Casimir bounds for Mn₁₄ as a polyhedron of 12 triangles and 6 quadrilaterals

Sites 1, 3, 7, 9, 11, 14 are Mn²⁺ (s = 5/2); sites 2, 4, 5, 6, 8, 10, 12, 13 are Mn³⁺ (s = 2). H = Σ J Sᵢ·Sⱼ over 30 bonds (model values, cm⁻¹):
J = 10 on the path 1–2–…–13, 1–4, 1–6, 2–4, 2–6, 2–7, 2–13, 3–12, 4–11, 4–12, 5–10, 6–8, 6–9, 8–10, 8–13, 8–14, 10–12, 10–14, 12–14
Bound E₀, the lowest of its 1.8×10¹⁰ energies, by splitting H into solvable pieces.

Bounds, including those in the coupled state's steps, are rounded outwards (lower ones down, upper ones up). Gaps, the slack and its shares come from the printed numbers.

If H is a sum of pieces, E₀ is at least the sum of their lowest eigenvalues. S(A) sums the spins on the sites A, so S(A)² = Σ s(s+1) + 2Σ Sᵢ·Sⱼ. Two such spins of sizes a and b, coupled to c (written a ⊗ b → c), have S(A)·S(B) = [c(c+1) − a(a+1) − b(b+1)]/2. Images are under the 12 symmetries generated by (3 7)(4 6)(8 12)(9 11) and (1 3 11 14 9 7)(2 4 12 10 8 6)(5 13).

Minimizing each bond, E₀ ≥ −18×10×2×(5/2 + 1) − 12×10×2×(2 + 1) = −1980. That would need S₂·S(1,3,4,6,7,13) = −3×7 − 3×6 = −39, below its minimum −29.

A star is a site with some of its neighbours. A linear program shares the couplings among stars:
  5 S₂·S(1,3,4,7,13) ≥ −5×2×(23/2 + 1) = −125 [12 images]
Pairs in several pieces get their full J: 2×5 = 10 on 1–2, 1–4, 2–4, 2–13 (and pairs equivalent by symmetry). So E₀ ≥ −12×125 = −1500. No weights do better: ⟨Sᵢ·Sⱼ⟩ = −5 on 1–2; −6 on 1–4; −4 on 2–4, 2–13 (and images) obeys all such inequalities at this energy. But it makes S(1,2,4)² = 20.75 + 2×(−5 − 6 − 4) = −9.25, below its minimum 0.75.

Adding triangles:
  5 S₂·S(3,7,13) ≥ −5×2×(7 + 1) = −80 [6 images]
  5 S₅·S(4,6,10) ≥ −5×2×(6 + 1) = −70; likewise S₁₃·S(2,8,12)
  2.5 S(1,2,4)² ≥ 2.5×(1/2)×(3/2) = 1.875 [12 images]
Pairs in several pieces get their full J: 2×5 = 10 on 1–2, 1–4, 2–4, 2–13 (and pairs equivalent by symmetry). Subtract the squares' s(s+1) terms, 60×6 + 30×8.75 = 622.5. So E₀ ≥ −6×80 − 2×70 + 12×1.875 − 622.5 = −1220. Bicliques such as S(2,8)·S(6,7,13) gain nothing.

S(A)², S(B)² and S(A)·S(B) commute, so mixed pieces are solvable too, bonded or not:
  10 S₁·S(2,4,6) + 2.5 S(2,4,6)² is least at 5/2 ⊗ 5 → 5/2: 10×(−15) + 2.5×30 = −75 [6 images]
  10 S₅·S(4,6,10) − 2.5 S(4,6,10)² is least at 2 ⊗ 6 → 4: 10×(−14) − 2.5×42 = −245 [2 images]
Pairs in several pieces get their full J: 2×5 = 10 on 2–4; 5 − 5 = 0 on 2–8 (and pairs equivalent by symmetry). Subtract the squares' s(s+1) terms, 30×6 = 180. So E₀ ≥ −6×75 − 2×245 − 180 = −1120.

Any state's mean energy bounds E₀ from above. A collinear state with 2, 4, 6, 8, 10, 12 down frustrates 2–4, 2–6, 4–12, 6–8, 8–10, 10–12 and gives −18×50 − 6×40 + 6×40 = −900. In a coupled state Sᵢ acts as gᵢS(A) (projection theorem), with g = 1 at first. Joining A to B adds the energy K times the product S(A)·S(B), where K = Σ J gᵢgⱼ over the bonds between them:
  Align S(1,5,11) to 7: g = 2/7 for s = 2 and 5/14 for s = 5/2.
  Align S(2,8) to 4: g = 1/2.
  Align S(3,13,14) to 7: g = 2/7 for s = 2 and 5/14 for s = 5/2.
  Align S(6,10) to 4: g = 1/2.
  S(3,13,14) with S₁₂, 7 ⊗ 2 → 5: product (30 − 56 − 6)/2 = −16, K = 2×10×(5/14) + 10×(2/7) = 10, energy −160; g scales by (56 − 16)/30 = 4/3 and −1/3.
  S(3,12,13,14) with S₇, 5 ⊗ 5/2 → 15/2: product (63.75 − 30 − 8.75)/2 = 12.5, K = 0, energy 0; g scales by (30 + 12.5)/63.75 = 2/3 and 1/3.
  S(1,5,11) with S₄, 7 ⊗ 2 → 5: product (30 − 56 − 6)/2 = −16, K = 2×10×(5/14) + 10×(2/7) = 10, energy −160; g scales by (56 − 16)/30 = 4/3 and −1/3.
  S(1,4,5,11) with S₉, 5 ⊗ 5/2 → 15/2: product (63.75 − 30 − 8.75)/2 = 12.5, K = 0, energy 0; g scales by (30 + 12.5)/63.75 = 2/3 and 1/3.
  S(1,4,5,9,11) with S(6,10), 15/2 ⊗ 4 → 7/2: product (15.75 − 63.75 − 20)/2 = −34, K = 2×10×(20/63)×(1/2) + 2×10×(16/63)×(1/2) + 2×10×(1/3)×(1/2) = 190/21, energy −6460/21; g scales by (63.75 − 34)/15.75 = 17/9 and −8/9.
  S(2,8) with S(3,7,12,13,14), 4 ⊗ 15/2 → 7/2: product (15.75 − 20 − 63.75)/2 = −34, K = 2×10×(20/63)×(1/2) + 2×10×(1/3)×(1/2) + 2×10×(16/63)×(1/2) = 190/21, energy −6460/21; g scales by (20 − 34)/15.75 = −8/9 and 17/9.
  S(1,4,5,6,9,10,11) with S(2,3,7,8,12,13,14), 7/2 ⊗ 7/2 → 7: product (56 − 15.75 − 15.75)/2 = 12.25, K < −4.541, energy < −55.6.
So E₀ ≤ −2×160 − 2×6460/21 − 55.6 < −990.8, with S = 7.

method | certified E₀ | relative gap to −1026.7
30 bonds | ≥ −1980.0 | 93%
+ 374 stars | ≥ −1500.0 | 46%
+ 12 triangles | ≥ −1220.0 | 19%
+ 30 bicliques | ≥ −1220.0 | 19%
8 pieces as above | ≥ −1120.0 | 9.1%
best mixed pieces found on pairs, ≤ 6 connected sites, stars or bicliques (0.4 s) | ≥ −1113.1 | 8.4%
SDP, ⟨O†O⟩ ≥ 0 for O linear in the spins (15 moments, <0.1 s) | ≥ −1335.1 | 30%
SDP, O quadratic (444 moments, 0.5 s) | ≥ −1037.2 | 1.0%
collinear | ≤ −900.0 | 12%
coupled | ≤ −990.8 | 3.5%
matrix-product state (80 multiplets kept, S = 7, 7 s) | ≤ −1026.7 | 0

Uncertified ⟨Sᵢ·Sⱼ⟩, averaged over images, in the matrix-product state (coupled state in brackets): −4.50 (−3.26) on 1–2, −5.44 (−5.59) on 1–4, 2.72 (2.33) on 2–4, −4.44 (−4.40) on 2–13. The last split's slack, −1026.7 + 1120 = 93.3, divides among its pieces by how far their means in that state (from unrounded correlations) exceed their minima:
piece | mean | minimum | share with images
10 S₁·S(2,4,6) + 2.5 S(2,4,6)² | −63.06 | −75 | 77%
10 S₅·S(4,6,10) − 2.5 S(4,6,10)² | −234.2 | −245 | 23%